Weighted cluster bounds for the Hubbard model with correlated hopping on a chain with four-rings, hexagons and six sites per cell at n = 4/3

Spin-½ electrons move on an infinite one-dimensional lattice with sites A, B, C, D, E and F in each cell. Each cell's bonds, with the far end's cell offset in brackets, are of four types:
  α: A–F, D–E(1)
  β: B–D, C–F
  γ: B–F, C–D
  δ: B–F(1), C–D(1)
Coordination numbers are 1 for A and E, 3 for B and C, and 4 for D and F.

  H = Σ_bonds [−t T_ij + κ(X_ij + X_ji)] + Σ_sites U d_i,

with T_ij = Σ_σ (c†_iσ c_jσ + h.c.), n_i = n_i↑ + n_i↓, d_i = n_i↑ n_i↓ and X_ij = Σ_σ (c†_iσ c_jσ + h.c.) n_i,−σ. Here t = 1, κ = 0.8 and U = 4. There are n = 4/3 electrons per site, or 8 per cell, and e is the ground-state energy per site. How well do clusters of 2 to 7 sites bound e from below?

Bounds are rounded outwards (lower ones down, upper ones up), and levels are rounded down unless marked “about”. Unless stated otherwise, gaps and percentages come from the printed numbers.

Single bonds. Sharing each site's terms equally among its bonds writes H − μ Σ n_i, with μ = 3, as a sum of two-site operators h.
  α, 2 per cell (1 = A, 2 = F): h = −T_12 + 0.8(X_12 + X_21) + 4 d_1 + d_2 − 3 n_1 − 0.75 n_2. With N = 0 to 4 electrons the lowest levels are 0, −1.875 − 0.125√145 ≥ −3.3802, −3.8182, −3.125 − 0.075√89 ≥ −3.8326 and −2.5.
  β, 2 per cell (1 = B, 2 = D): h = −T_12 + 0.8(X_12 + X_21) + (4/3) d_1 + d_2 − n_1 − 0.75 n_2. The levels are 0, −0.875 − 0.125√65 ≥ −1.8828, −1.8745, −2.0598 and −7/6.
  γ, 2 per cell (1 = B, 2 = F): the same h as β.
  δ, 2 per cell (1 = B, 2 = F): the same h as β.
A cell has ⟨Σ n_i⟩ = 8, so e ≥ [2 × (−3.8326) + 2 × (−2.0598) + 2 × (−2.0598) + 2 × (−2.0598) + 3 × 8]/6 ≥ 0.6626.

Upper bounds come from trial states. Uncorrelated sites, filled at random so as to minimize just the on-site terms, have energy 4/3. A Hartree–Fock state (local spins up to 0.41, a net spin of 0.33 per site) gives e ≤ 0.9547. Matrix-product states of bond dimension 16, 40 and 100 give e ≤ 0.9441, 0.9410 and 0.9399. A gap is the distance from a lower bound to 0.9399, relative to the energy 4/3 − 0.9399 ≈ 0.3934 gained over the uncorrelated sites.

Anderson's clusters. Averaging a ground state over the lattice's symmetries keeps its energy and gives equivalent terms equal means. The equivalent sites are A ~ E, B ~ C and D ~ F. So if a cluster operator h has the same total coefficient, for each type of term, as one cell of H − μ Σ n_i, then 6e − 8μ = ⟨h⟩, which is at least the lowest level λ of h over all sectors of particle number and Sᶻ. Each bound has its own best μ, and a cluster's means refer to a mixture of the lowest states of h with the right density. Several clusters (I, II, …) may share h, and then their λ add. In equal sharing, each of them counts once for every symmetric copy that it has per cell. The table gives the lower bound on e when each total is shared equally, and when the shares are optimized. Sites are named by position, so B1 is site B of cell 1.
row | sites | shape | bonds | largest sector | equal weights | optimized | gap | seconds
(a) | A0 B0 F0; B0 D0 F1 | path; path | 1α 1γ; 1β 1δ | 9 | 0.7364 | 0.7542 | 47% | 0.2
(b) | A0 B0 D0 F0; B0 C0 D0 D1 | path; path | 1α 1β 1γ; 1β 1γ 1δ | 36 | 0.7787 | 0.7996 | 36% | 0.5
(c) | B0 D0 F0 F1; A0 B0 C0 F0 | star; star | 1β 1γ 1δ; 1α 1β 1γ | 36 | 0.7972 | 0.8304 | 28% | 0.5
(d) | B0 A1 B1 D1 F1 | tree | 1α 1β 1γ 1δ | 100 | 0.8165 | 0.8210 | 30% | 0.1
(e) | B0 A1 B1 C1 F1 | star | 1α 1β 1γ 1δ | 100 | 0.8769 | 0.8769 | 16% | 0.1
(f) | B0 A1 B1 C1 D1 F1 | 4-ring, two dangling sites | 1α 2β 2γ 1δ | 400 | 0.8516 | 0.8885 | 13% | 0.7
(g) | B0 A1 B1 C1 D1 F1 E2 | 4-ring, three dangling sites | 2α 2β 2γ 1δ | 1225 | 0.8690 | 0.8903 | 13% | 3
(h) | B0 A1 B1 C1 D1 F1 D2 | 4-ring, three dangling sites | 1α 2β 2γ 2δ | 1225 | 0.8632 | 0.8961 | 11% | 4
With equal weights (f), (g) and (h) each lose to some smaller cluster. Optimized, (f) with 6 sites beats every equal-weight row.

Number the sites as listed, from 1. Row (a) has bonds α 13, γ 23 in I and β 12, δ 13 in II. Its optimized weights, at μ = 3.86, round to
  h on I = −2 T_13 − 2 T_23 + 1.6 X_13 + 1.6 X_31 + 1.6 X_23 + 1.6 X_32 + 8 d_1 + 1.01 d_2 + 5.86 d_3 − 7.72 n_1 − 1.25 n_2 − 5.36 n_3.
  h on II = −2 T_12 − 2 T_13 + 1.6 X_12 + 1.6 X_21 + 1.6 X_13 + 1.6 X_31 + 6.99 d_1 + 1.07 d_2 + 1.07 d_3 − 6.47 n_1 − 1.18 n_2 − 1.18 n_3.
With 0, 1, 2, … electrons the lowest levels are about 0.00, −9.00, −14.05, −14.67, −15.894, −15.78, −13.79 on I; 0.00, −7.70, −9.08, −9.31, −10.460, −10.461, −8.53 on II. The proved minima give e ≥ [−15.8940 − 10.4611 + 3.86 × 8]/6 ≥ 0.7541. A separate certificate, not shown, has less rounded coefficients, and its own minima over all particle numbers give 0.7542.

Row (d) has bonds α 25, β 34, γ 35, δ 15. In its certificate, at μ = 3.21, h is the sum over rows of the coefficient times the average of the operators.
operators | equal share | mean at equal shares (uncertified) | optimized coefficient, rounded
d_i on B and C, total 8:
  d_1 | 1/2 | 0.34 | 2.01
  d_3 | 1/2 | 0.46 | 5.99
d_i on D and F, total 8:
  d_4 | 1/2 | 0.42 | 1.77
  d_5 | 1/2 | 0.49 | 6.23
n_i on B and C, total −6.42:
  n_1 | 1/2 | 1.34 | −1.47
  n_3 | 1/2 | 1.45 | −4.95
n_i on D and F, total −6.42:
  n_4 | 1/2 | 1.42 | −1.09
  n_5 | 1/2 | 1.48 | −5.33
The terms that leave no choice add −2 T_25 − 2 T_34 − 2 T_35 − 2 T_15 + 8 d_2 + 1.6 X_25 + 1.6 X_52 + 1.6 X_34 + 1.6 X_43 + 1.6 X_35 + 1.6 X_53 + 1.6 X_15 + 1.6 X_51 − 6.42 n_2.
The levels are about 0.00, −8.78, −14.95, −18.83, −19.60, −20.18, −20.754, −20.753, −19.73, −17.74, −14.52. The proved minimum gives e ≥ [−20.7542 + 3.21 × 8]/6 ≥ 0.8209. A separate certificate with less rounded coefficients gives 0.8210. Equal weights let ⟨d_3⟩ exceed ⟨d_1⟩ by 0.12, and the optimum brings both to about 0.41.

Reweighting (d) gains 0.0045, or 3.6% of its gap at equal weights. By the unrounded bounds of separate runs, reweighting only d_i gives 61% of that gain and only n_i gives 56%.

The gap 0.1189 of (d) splits among the terms of H by the difference of their uncertified means:
term | coefficient per site | mean in the bound | in the best trial state | part of the gap
T_ij on α bonds | −1/3 | −0.295 | −0.448 | 0.051
T_ij on β bonds | −1/3 | −0.687 | −0.372 | −0.105
T_ij on γ bonds | −1/3 | −0.376 | −0.372 | −0.001
T_ij on δ bonds | −1/3 | −0.646 | −0.429 | −0.072
d_i on A and E | 4/3 | 0.135 | 0.216 | 0.108
d_i on B and C | 4/3 | 0.409 | 0.329 | −0.107
d_i on D and F | 4/3 | 0.464 | 0.461 | −0.004
X_ij on α bonds with i on A and E | 4/15 | −0.355 | −0.487 | −0.035
X_ij on α bonds with i on D and F | 4/15 | −0.403 | −0.528 | −0.033
X_ij on β bonds with i on B and C | 4/15 | −0.726 | −0.391 | 0.089
X_ij on β bonds with i on D and F | 4/15 | −0.753 | −0.405 | 0.093
X_ij on γ bonds with i on B and C | 4/15 | −0.407 | −0.391 | 0.004
X_ij on γ bonds with i on D and F | 4/15 | −0.416 | −0.405 | 0.003
X_ij on δ bonds with i on B and C | 4/15 | −0.689 | −0.451 | 0.063
X_ij on δ bonds with i on D and F | 4/15 | −0.717 | −0.472 | 0.065

Result: 0.8961 ≤ e ≤ 0.9399, a gap of 11%. The lower bound comes from row (h), by a separate certificate that is not shown. The best mean-field energy found, 0.9547, is too high by 0.0148 to 0.0586.